Where Temple's bound loses for ¹Σg⁺, ³Σu⁺ and ¹Σu⁺ in F₂¹⁶⁺ at R = 0.8 bohr

Two electrons move in the continuum around fixed nuclei: F(1) and F(2) are a distance R apart, where R = 0.8. In atomic units Ĥ = h₁ + h₂ + 1/r₁₂, with h = −∇²/2 − 9/r_F(1) − 9/r_F(2). Energies omit the nuclear repulsion, 81/0.8 = 101.25. The point group is D∞h, of whose rotations about the z axis only multiples of 45° are used to sort the states. In each of the sectors ¹Σg⁺ (totally symmetric), ³Σu⁺ (transforming like z) and ¹Σu⁺, the levels are E₀ ≤ E₁ ≤ …, with each multiplet counted once. How is a trial function's residual spread over kinetic energy, and what does weighting it gain?

Bounds are rounded outwards (lower ones and ρ down, upper ones up), and gaps and percentages come from the printed numbers. Gaps, w and w·m are rounded up, and shares of ‖r‖² down.

Certified lower bounds on the levels of h include −52.209 (1σg), −51.575 (1σu), −24.860 (2σg) and −18.699 (3σg). Their sums bound the levels of Ĥ, as the repulsion is positive. Bazley's projection, 1/r₁₂ ≥ (Q r₁₂ Q)⁻¹ with Q spanned by the pairs of 39 orbitals, restores part of it:

sector | some low configurations without repulsion | Bazley's E₀ ≥ | Bazley's E₁ ≥
¹Σg⁺ | (1σg)² −104.418, (1σu)² −103.150, 1σg 2σg −77.069 | −102.621 | −98.786
³Σu⁺ | 1σg 1σu −103.784, 1σu 2σg −76.435, 1σu 3σg −70.274 | −102.505 | −74.488
¹Σu⁺ | 1σg 1σu −103.784, 1σu 2σg −76.435, 1σu 3σg −70.274 | −98.908 | −74.209

For a normalized ψ of K symmetrized correlated Gaussians, λ = ⟨Ĥ⟩ is an upper bound and r = (Ĥ − λ)ψ is the residual. If λ < ρ ≤ E₁, then (Ĥ − E₀)(Ĥ − ρ) ≥ 0, which gives Temple's E₀ ≥ λ − ‖r‖²/(ρ − λ). Even with half its kinetic energy, h is certified to stay above −107. So with T the electrons' kinetic energy and any s > 0, Ĥ + c ≥ (T + s)/2 for c = 214 + s/2. Dividing the product by Ĥ + c discounts the residual's short wavelengths, and gives the weighted bound E₀ ≥ λ − μ(ρ + c)/(ρ − λ) for a certified μ ≥ 2⟨r|(T + s)⁻¹|r⟩. Both norms are rounded up far enough to cover the rounding of λ.

Both norms come from m(t) = ⟨r|exp(−tT)|r⟩, in which kinetic energies above about 1/t are damped: ‖r‖² = m(0), and μ must be at least 2∫exp(−st)m(t)dt over t > 0. That integrand is convex, so trapezoids overestimate it, and any μ ≥ Σ w·m will do. The weight w is exp(−st) times the lengths of the intervals beside t, with 2/s for the unbounded one. Each sector's first table has m for several bases, and that sum for the largest, all rounded up. Its second compares some smaller bases' gaps with their error, estimated by the height δ of their λ above the best one.

¹Σg⁺ has ρ = −98.79, s = 50 and c = 239:

t | m, K = 8 | m, K = 32 | m, K = 128 | w | w·m
0 | 1110 | 218 | 35.3 | 5.00×10⁻⁸ | 1.77×10⁻⁶
5×10⁻⁸ | not computed | not computed | 2.49 | 2.00×10⁻⁷ | 4.98×10⁻⁷
2×10⁻⁷ | not computed | not computed | 0.554 | 9.50×10⁻⁷ | 5.27×10⁻⁷
1×10⁻⁶ | not computed | 37.0 | 0.151 | 4.80×10⁻⁶ | 7.25×10⁻⁷
5×10⁻⁶ | 527 | 11.2 | 0.0430 | 1.90×10⁻⁵ | 8.17×10⁻⁷
2×10⁻⁵ | 235 | 3.68 | 0.0151 | 9.50×10⁻⁵ | 1.44×10⁻⁶
0.0001 | 54.8 | 0.961 | 0.00454 | 0.000478 | 2.18×10⁻⁶
0.0005 | 14.0 | 0.188 | 0.00106 | 0.00186 | 1.98×10⁻⁶
0.002 | 3.65 | 0.0429 | 0.000206 | 0.00860 | 1.78×10⁻⁶
0.01 | 0.621 | 0.00749 | 2.09×10⁻⁵ | 0.0292 | 6.11×10⁻⁷

The sum is at most 1.24×10⁻⁵. With μ = 1.24×10⁻⁵ and λ = −102.461840 the gap is 1.24×10⁻⁵·140.21/3.671840 ≤ 0.000474, against Temple's 35.3/3.671840 ≤ 9.62. So E₀ ∈ [−102.462314, −102.461840].

K | λ | δ | ‖r‖² | μ | Temple gap/δ | weighted gap/δ
2 | −100.608 | 1.85 | 3530 | 3.82 | 1050 | 159
4 | −101.974 | 0.488 | 2370 | 0.946 | 1525 | 85
8 | −102.371 | 0.0908 | 1110 | 0.140 | 3414 | 60
16 | −102.449 | 0.0128 | 500 | 0.0287 | 10676 | 86

³Σu⁺ has ρ = −74.49, s = 50 and c = 239:

t | m, K = 8 | m, K = 32 | m, K = 128 | w | w·m
0 | 753 | 129 | 31.3 | 1.00×10⁻⁸ | 3.13×10⁻⁷
1×10⁻⁸ | not computed | not computed | 7.79 | 5.00×10⁻⁸ | 3.90×10⁻⁷
5×10⁻⁸ | not computed | not computed | 1.27 | 1.90×10⁻⁷ | 2.42×10⁻⁷
2×10⁻⁷ | not computed | 30.2 | 0.146 | 9.50×10⁻⁷ | 1.39×10⁻⁷
1×10⁻⁶ | not computed | 7.51 | 0.0264 | 4.80×10⁻⁶ | 1.27×10⁻⁷
5×10⁻⁶ | 243 | 1.89 | 0.00845 | 1.90×10⁻⁵ | 1.61×10⁻⁷
2×10⁻⁵ | 93.4 | 0.650 | 0.00369 | 9.50×10⁻⁵ | 3.51×10⁻⁷
0.0001 | 30.5 | 0.187 | 0.00162 | 0.000478 | 7.75×10⁻⁷
0.0005 | 6.75 | 0.0436 | 0.000474 | 0.00186 | 8.82×10⁻⁷
0.002 | 1.38 | 0.0109 | 0.000101 | 0.00860 | 8.69×10⁻⁷
0.01 | 0.338 | 0.00187 | 1.09×10⁻⁵ | 0.0292 | 3.19×10⁻⁷

The sum is at most 4.57×10⁻⁶. With μ = 4.57×10⁻⁶ and λ = −102.3563986 the gap is 4.57×10⁻⁶·164.51/27.8663986 ≤ 0.0000270, against Temple's 31.3/27.8663986 ≤ 1.13. So E₀ ∈ [−102.3564256, −102.3563986].

K | λ | δ | ‖r‖² | μ | Temple gap/δ | weighted gap/δ
2 | −100.602 | 1.75 | 3530 | 3.80 | 77 | 14
4 | −101.955 | 0.401 | 2360 | 0.922 | 214 | 14
8 | −102.325 | 0.0314 | 753 | 0.0662 | 862 | 12
16 | −102.3535 | 0.00290 | 351 | 0.00711 | 4344 | 14
32 | −102.35620 | 0.000199 | 129 | 0.000507 | 23263 | 15

¹Σu⁺ has ρ = −74.21, s = 50 and c = 239:

t | m, K = 8 | m, K = 32 | m, K = 128 | w | w·m
0 | 740 | 164 | 33.3 | 1.00×10⁻⁸ | 3.33×10⁻⁷
1×10⁻⁸ | not computed | not computed | 9.95 | 5.00×10⁻⁸ | 4.98×10⁻⁷
5×10⁻⁸ | not computed | not computed | 1.93 | 1.90×10⁻⁷ | 3.67×10⁻⁷
2×10⁻⁷ | not computed | not computed | 0.332 | 9.50×10⁻⁷ | 3.16×10⁻⁷
1×10⁻⁶ | not computed | 17.3 | 0.0825 | 4.80×10⁻⁶ | 3.96×10⁻⁷
5×10⁻⁶ | 255 | 5.41 | 0.0280 | 1.90×10⁻⁵ | 5.32×10⁻⁷
2×10⁻⁵ | 100 | 2.17 | 0.00973 | 9.50×10⁻⁵ | 9.25×10⁻⁷
0.0001 | 33.5 | 0.562 | 0.00232 | 0.000478 | 1.11×10⁻⁶
0.0005 | 9.56 | 0.125 | 0.000550 | 0.00186 | 1.03×10⁻⁶
0.002 | 2.58 | 0.0326 | 0.000116 | 0.00860 | 9.98×10⁻⁷
0.01 | 0.542 | 0.00491 | 1.12×10⁻⁵ | 0.0292 | 3.28×10⁻⁷

The sum is at most 6.84×10⁻⁶. With μ = 6.84×10⁻⁶ and λ = −98.1932619 the gap is 6.84×10⁻⁶·164.79/23.9832619 ≤ 0.0000470, against Temple's 33.3/23.9832619 ≤ 1.39. So E₀ ∈ [−98.1933089, −98.1932619].

K | λ | δ | ‖r‖² | μ | Temple gap/δ | weighted gap/δ
1 | −90.772 | 7.42 | 3750 | 13.6 | 31 | 18
2 | −96.457 | 1.74 | 3300 | 3.68 | 85 | 16
4 | −97.768 | 0.425 | 2240 | 0.946 | 224 | 16
8 | −98.148 | 0.0453 | 740 | 0.0899 | 682 | 14

At most 2.72 m(t) of ‖r‖² can lie at kinetic energies T < 1/t, so the rest lies higher. That share is shown for the largest basis, using a lower bound on its ‖r‖². The table also gives the factors by which the error and the two norms fall as K grows, and the enclosure's width relative to the ionization energy (the ion's ground energy, from a separate trial function, less this level's upper bound: −52.137 + 102.461 = 50.324 for ¹Σg⁺, −52.137 + 102.356 = 50.219 for ³Σu⁺, −52.137 + 98.193 = 46.056 for ¹Σu⁺).

sector | share of ‖r‖² | K | δ falls by | μ by | ‖r‖² by | width | seconds for the largest basis
¹Σg⁺ | 1 − 2.72·2.49/35.2 ≥ 80% at T > 20000000 | 4 → 16 | 38 | 33 | 4.7 | 0.00094% | 6.1
³Σu⁺ | 1 − 2.72·1.27/31.2 ≥ 88% at T > 20000000 | 8 → 32 | 158 | 131 | 5.8 | 0.000054% | 6.3
¹Σu⁺ | 1 − 2.72·1.93/33.1 ≥ 84% at T > 20000000 | 2 → 8 | 38 | 41 | 4.5 | 0.00010% | 6.2